Weighted cluster bounds for the Hubbard model on the two-leg ladder at n = 1

Spin-½ electrons move on an infinite one-dimensional lattice with sites A and B in each cell. Each cell's bonds, with the far end's cell offset in brackets, are of two types:
  α (legs): A–A(1), B–B(1), with t = 1
  β (rungs): A–B, with t = 0.5
Each site has three bonds.

  H = −Σ_bonds t T_ij + Σ_sites (U/2) q_i²,

with T_ij = Σ_σ (c†_iσ c_jσ + h.c.) and q_i = n_i − 1. Here U = 6. There is n = 1 electron per site, and e is the ground-state energy per site. How well do clusters of 2 to 8 sites, and stars, bound e from below?

Bounds are rounded outwards (lower ones down, upper ones up), and levels are rounded down unless marked “about”. Unless stated otherwise, gaps and percentages come from the printed numbers.

Single bonds. Sharing each site's terms equally among its bonds writes H as a sum of two-site operators h.
  α, 2 per cell: h = −T_12 + (q_1² + q_2²). Its covalent and even ionic singlets form [[0, −2], [−2, 2]]. With N = 0 to 4 electrons the lowest levels are 2, 0, 1 − √5 ≥ −1.2361, 0 and 2.
  β, 1 per cell: h = −0.5 T_12 + (q_1² + q_2²). Its covalent and even ionic singlets form [[0, −1], [−1, 2]]. The levels are 2, 0.5, 1 − √2 ≥ −0.4143, 0.5 and 2.
The minima add, so e ≥ [2 × (−1.2361) − 0.4143]/2 ≥ −1.4433.

Stars. Give each site its own terms and half of each of its bonds. Its neighbours then enter through a single orbital 2, with hopping ½√(Σt²).
  Σt² = 2 × 1² + 0.5², so h = −0.75 T_12 + 3 q_1², with lowest levels 3, 1.5 − 0.75√5 ≥ −0.1771, 1.5 − 1.5√2 ≥ −0.6214, 1.5 − 0.75√5 ≥ −0.1771 and 3 for N = 0 to 4.
So e ≥ 2 × (−0.6214)/2 = −0.6214.

Upper bounds come from trial states. Uncorrelated sites, filled at random so as to minimize just the on-site terms, have energy 0. A Hartree–Fock state in a doubled cell (local spins up to 0.44, hardly any net spin) gives e ≤ −0.3578. Matrix-product states of bond dimension 16, 40 and 100 give e ≤ −0.4302, −0.4385 and −0.4410. A gap is the distance from a lower bound to −0.4410, relative to the energy 0.4410 gained over the uncorrelated sites.

Anderson's clusters. Averaging a ground state over the lattice's symmetries keeps its energy and gives equivalent terms equal means. All sites are equivalent. So if a cluster operator h has the same total coefficient, for each type of term, as one cell of H, then 2e = ⟨h⟩, which is at least the lowest level λ of h over all sectors of particle number and Sᶻ. Particle–hole symmetry makes a chemical potential unnecessary. A cluster's means refer to the lowest state of h, or to a mixture if there are several. The table gives the lower bound on e when each total is shared equally, and when the shares are optimized. Sites are named by position, so B1 is site B of cell 1.
row | sites | shape | bonds | largest sector | equal weights | optimized | gap | seconds
(a) | A0 B0 A1 | path | 1α 1β | 9 | −1.2642 | −1.0386 | 136% | <0.1
(b) | A0 B0 A1 B1 | 4-ring | 2α 2β | 36 | −1.0048 | −1.0048 | 128% | <0.1
(c) | A0 A1 B1 A2 | star | 2α 1β | 36 | −0.7929 | −0.5963 | 35% | <0.1
(d) | A0 B0 A1 B1 A2 | 4-ring, one dangling site | 3α 2β | 100 | −0.7549 | −0.5854 | 33% | 0.1
(e) | A0 B0 A1 B1 A2 B2 | two 4-rings | 4α 3β | 400 | −0.6558 | −0.5691 | 29% | 0.2
(f) | A0 B0 A1 B1 A2 B2 A3 | two 4-rings, one dangling site | 5α 3β | 1225 | −0.6274 | −0.5239 | 19% | 2
(g) | A0 B0 A1 B1 A2 B2 A3 B3 | three 4-rings | 6α 4β | 4900 | −0.6097 | −0.5083 | 15% | 3
Optimized, (c) with 4 sites beats every equal-weight row. At equal size, optimized (c) beats (b) despite having fewer bonds.

Number the sites as listed, from 1. Row (a) has bonds α 13, β 12. Its optimized weights round to
  h = −2 T_13 − 0.5 T_12 + 4.1 q_1² + 1.9 q_3².
With 0, 1, 2, … electrons the lowest levels are about 6.00, 0.68, −2.074, −2.078, −2.074, 0.68, 6.00. The proved minimum gives e ≥ −2.0778/2 = −1.0389. A separate certificate, not shown, has less rounded coefficients, and its own minimum over all particle numbers gives −1.0386.

Row (d) has bonds α 13 24 35, β 12 34. Its optimized weights round to
  h = −1.03 T_13 − 0.01 T_24 − 0.96 T_35 − 0.07 T_12 − 0.43 T_34 + 0.65 q_1² − 0.01 q_2² + 4.86 q_3² − 0.01 q_4² + 0.51 q_5².
The levels are about 6.00, 0.69, −0.77, −1.163, −1.171, −1.173, −1.171, −1.163, −0.77, 0.69, 6.00. The proved minimum gives e ≥ −1.1729/2 ≥ −0.5865. A separate certificate with less rounded coefficients gives −0.5854.

Row (e) has bonds α 13 24 35 46, β 12 34 56. Its optimized weights round to
  h = −2(T_13 + T_24 + T_35 + T_46)/4 − 0.08(T_12 + T_56)/2 − 0.42 T_34 + 1.02(q_1² + q_2² + q_5² + q_6²)/4 + 4.98(q_3² + q_4²)/2.
The levels are about 6.00, 2.91, 0.46, −0.21, −0.78, −0.99, −1.138, −0.99, −0.78, −0.21, 0.46, 2.91, 6.00. The proved minimum gives e ≥ −1.1382/2 = −0.5691.

Row (g) has bonds α 13 24 35 46 57 68, β 12 34 56 78. In its certificate, h is the sum over rows of the coefficient times the average of the operators.
operators | equal share | mean at equal shares (uncertified) | optimized coefficient, rounded
T_ij on α bonds, total −2:
  T_13, T_24, T_57, T_68 | 2/3 | 1.20 | −1
  T_35, T_46 | 1/3 | 0.66 | −1
T_ij on β bonds, total −0.5:
  T_12, T_78 | 1/2 | 0.12 | −0.08
  T_34, T_56 | 1/2 | 0.10 | −0.42
q_i², total 6:
  q_1², q_2², q_7², q_8² | 1/2 | 0.12 | 0.34
  q_3², q_4², q_5², q_6² | 1/2 | 0.17 | 5.66
The levels are about 6.00, 3.84, 1.93, 0.64, −0.50, −0.69, −0.86, −0.94, −1.017, −0.94, −0.86, −0.69, −0.50, 0.64, 1.93, 3.84, 6.00. The proved minimum gives e ≥ −1.0166/2 = −0.5083. Equal weights let ⟨T_13⟩ exceed ⟨T_35⟩ by 0.54, and the optimum brings both to about 0.91.

Reweighting (g) gains 0.1014, or 60% of its gap at equal weights. By the unrounded bounds of separate runs, reweighting only q_i² gives 21% of that gain and only T_ij gives 19%.

The gap 0.0673 of (g) splits among the terms of H by the difference of their uncertified means:
term | coefficient per site | mean in the bound | in the best trial state | part of the gap
T_ij on α bonds | −1 | 0.9090 | 0.7504 | 0.159
T_ij on β bonds | −0.25 | 0.1552 | 0.2064 | −0.013
q_i² | 3 | 0.1465 | 0.1203 | −0.079

Result: −0.5083 ≤ e ≤ −0.4410, a gap of 15%. The lower bound comes from row (g), as worked above. The best mean-field energy found, −0.3578, is too high by 0.0832 to 0.1505.